Nine spin-polarized electrons on Haldane's sphere at 2l = 25 with Coulomb repulsion

N = 9 spin-polarized electrons share the 26 orbitals of one Landau level on a sphere, a finite shell with l = 25/2. That is one flux quantum above the value 2l = 3 N − 3 of Laughlin's ν = 1/3 state. With n_m the number of pairs of angular momentum 2l − m (m odd), and Haldane's pseudopotentials V_m as coefficients,
H = 0.4641 n₁ + 0.296 n₃ + 0.2381 n₅ + 0.2072 n₇ + 0.1878 n₉ + 0.1744 n₁₁ + 0.1649 n₁₃ + 0.1579 n₁₅ + 0.1527 n₁₇ + 0.149 n₁₉ + 0.1464 n₂₁ + 0.1449 n₂₃ + 0.1442 n₂₅.
These are the rounded values for 1/r (in units of e²/εℓ) in the n = 0 Landau level, with r the chord in magnetic lengths ℓ and radius √(25/2). There is no neutralizing background. Bound the ground-state energy E.

Bounds are rounded outwards (lower ones down, upper ones up), and the certificate's constant down. Gaps come from the printed numbers.

The 13 numbers n_m ≥ 0 sum to 36. Spread evenly over the pair states they give 8.740, the mean energy of all 3,124,550 states. The occupations 10000001111100000000011100 of the L_z orbitals give E ≤ 7.989. An unrestricted determinant (0.2 s) gives E ≤ 7.828. The best vector in 65,809 occupation states (4 s) gives E ≤ 7.629. Gaps to the best upper bound are given as shares of the 1.111 gained below that mean.

Minimizing ⟨H⟩ over mean n_m, under conditions that every state obeys, bounds E from below. The rank-k density multipole has the square G_k = 9 + 2 Σ R_k(m) n_m ≥ 0, where the 6j symbol in R_k(m) = 26(−1)^m{25/2 25/2 25−m; 25/2 25/2 k} makes it a polynomial in x = (25 − m)(26 − m)/337.5 − 1: R₁ = x, R₂ = (675 x² + 2 x − 225)/448.
With G₁ alone, the minimum 6.993 has n₇ ≈ 11.99 and n₉ ≈ 24.01, where R₁ ≈ 0.013, −0.194 and G₁ = 0. Dually, with rounded multipliers, every V_m ≥ 0.2059 + 0.0935 R₁, and Σ R_k n_m ≥ −4.5, so E ≥ 36·0.2059 − 4.5·0.0935 ≥ 6.991.
With G₁ and G₂ alone, the minimum 7.385 has n₅ ≈ 14.28, n₇ ≈ 13.55 and n₂₅ = 621/76, where R₂ ≈ −0.411, −0.502, 1.000 and G₁ = G₂ = 0. Dually, again with rounded multipliers, every V_m ≥ 0.2247 + 0.1187 R₁ + 0.0381 R₂, so E ≥ 36·0.2247 − 4.5·0.1568 ≥ 7.383.
With G₁, …, G₃ alone, the minimum 7.522 has n₃ ≈ 2.79, n₅ ≈ 18.30, n₁₅ ≈ 12.09 and n₁₇ ≈ 2.82, where R₃ ≈ −0.442, −0.340, 0.252, −0.031 and G₁ = G₂ = G₃ = 0.
With G₁, …, G₈ alone, the minimum 7.528 has n₃ ≈ 3.24, n₅ ≈ 17.30, n₁₁ ≈ 2.27, n₁₅ ≈ 7.92 and n₁₇ ≈ 5.27, where R₇ ≈ 0.314, −0.267, 0.114, −0.254, 0.163 and G₁ = G₂ = G₃ = G₇ = 0.
Each row gives the bound, and the multipole that its minimum violates most, both from unrounded n_m.
conditions | E ≥ | gap | worst multipole | time
G_k, k ≤ 1 | 6.993 | 57% | G₂ = −24 | <1 ms
G_k, k ≤ 2 | 7.385 | 22% | G₁₅ = −18 | <1 ms
G_k, k ≤ 3 | 7.522 | 9.6% | G₁₅ = −4.8 | 1 ms
G_k, k ≤ 4 | 7.522 | 9.6% | G₁₅ = −4.8 | 1 ms
G_k, k ≤ 5 | 7.522 | 9.6% | G₁₅ = −4.8 | 2 ms
G_k, k ≤ 6 | 7.522 | 9.6% | G₁₅ = −4.8 | 2 ms
G_k, k ≤ 8 | 7.528 | 9.1% | G₁₅ = −2.5 | 3 ms
G_k, k ≤ 10 | 7.528 | 9.1% | G₁₅ = −2.5 | 3 ms
G_k, k ≤ 12 | 7.528 | 9.1% | G₁₅ = −2.5 | 3 ms
G_k, k ≤ 16 | 7.533 | 8.6% | all ≥ 0 | 5 ms
Onsager's choice, subtracting the potential's own multipole expansion, gives 5.674 (gap 176%).

A rounded certificate for the full linear program subtracts
0.0738 G₁ + 0.0343 G₂ + 0.0107 G₃ + 0.0009 G₇ + 0.0003 G₁₃ + 0.0019 G₁₄ + 0.0019 G₁₅
from H, leaving the constant −1.11420 and pair energies ≥ 0.24015. So E ≥ 36·0.24015 − 1.11420 ≥ 7.531. The best trial state's excess of 0.098 over that sits, by unrounded values, in G₃ (24%), G₂ (20%), G₁ (11%), G₇ (10%), G₁₅ (10%) and G₁₄ (9%), with the other 16% in smaller terms. The unrounded certificate, which isn't printed, proves the stronger 7.533.

For cubic O, O†O + OO† has no three-body part, so it constrains the n_m too. Its positivity for O = a†a†a† (T1: 33 blocks up to 4×4, 60 ms) leaves the bound as it is. Adding O = a†a†a (T2: 37 blocks up to 13×13, 0.1 s) gives 7.589 (gap 3.6%). In all, 7.589 ≤ E ≤ 7.629, with the lower bound from the run with T2, whose own certificate isn't printed.

The mean n_m for m ≤ 19 at each optimum, and the structure factor from all the unrounded n_m (uncertified):
m | x | spread evenly | linear program | + T1, T2 | best trial
1 | 0.78 | 5.43 | 0 | 0.00 | 0.03
3 | 0.50 | 4.98 | 3.68 | 7.02 | 8.10
5 | 0.24 | 4.54 | 15.79 | 7.86 | 6.12
7 | 0.01 | 4.10 | 1.42 | 4.31 | 3.99
9 | −0.19 | 3.66 | 0.54 | 2.57 | 3.32
11 | −0.38 | 3.21 | 0 | 2.42 | 3.20
13 | −0.54 | 2.77 | 2.66 | 3.05 | 3.08
15 | −0.67 | 2.33 | 7.15 | 2.98 | 2.73
17 | −0.79 | 1.88 | 3.60 | 2.79 | 2.18
19 | −0.88 | 1.44 | 1.17 | 1.61 | 1.57
G_k/9 for k = 1, …, 12, linear program: 0, 0, 0, 0.33, 3.14, 1.15, 0, 0.80, 0.82, 1.61, 1.60, 0.51.
+ T1, T2: 0.00, 0.03, 0.16, 0.76, 1.81, 1.28, 1.04, 0.95, 0.90, 0.83, 0.70, 0.57.
Best trial: 0.02, 0.06, 0.24, 0.74, 1.45, 1.47, 1.24, 1.01, 0.81, 0.67, 0.57, 0.51.

Adding ⟨H⟩ ≤ 7.629 and extremizing each quantity proves that every ground state has ⟨n₁⟩ ≤ 0.48, 5.61 ≤ ⟨n₃⟩ ≤ 9.35, 6.58 ≤ ⟨G₆⟩ ≤ 22.42 and G₁ ≤ 0.534. As L(L + 1) = 168.75 G₁, its angular momentum is L ≤ 17/2, out of a possible 153/2.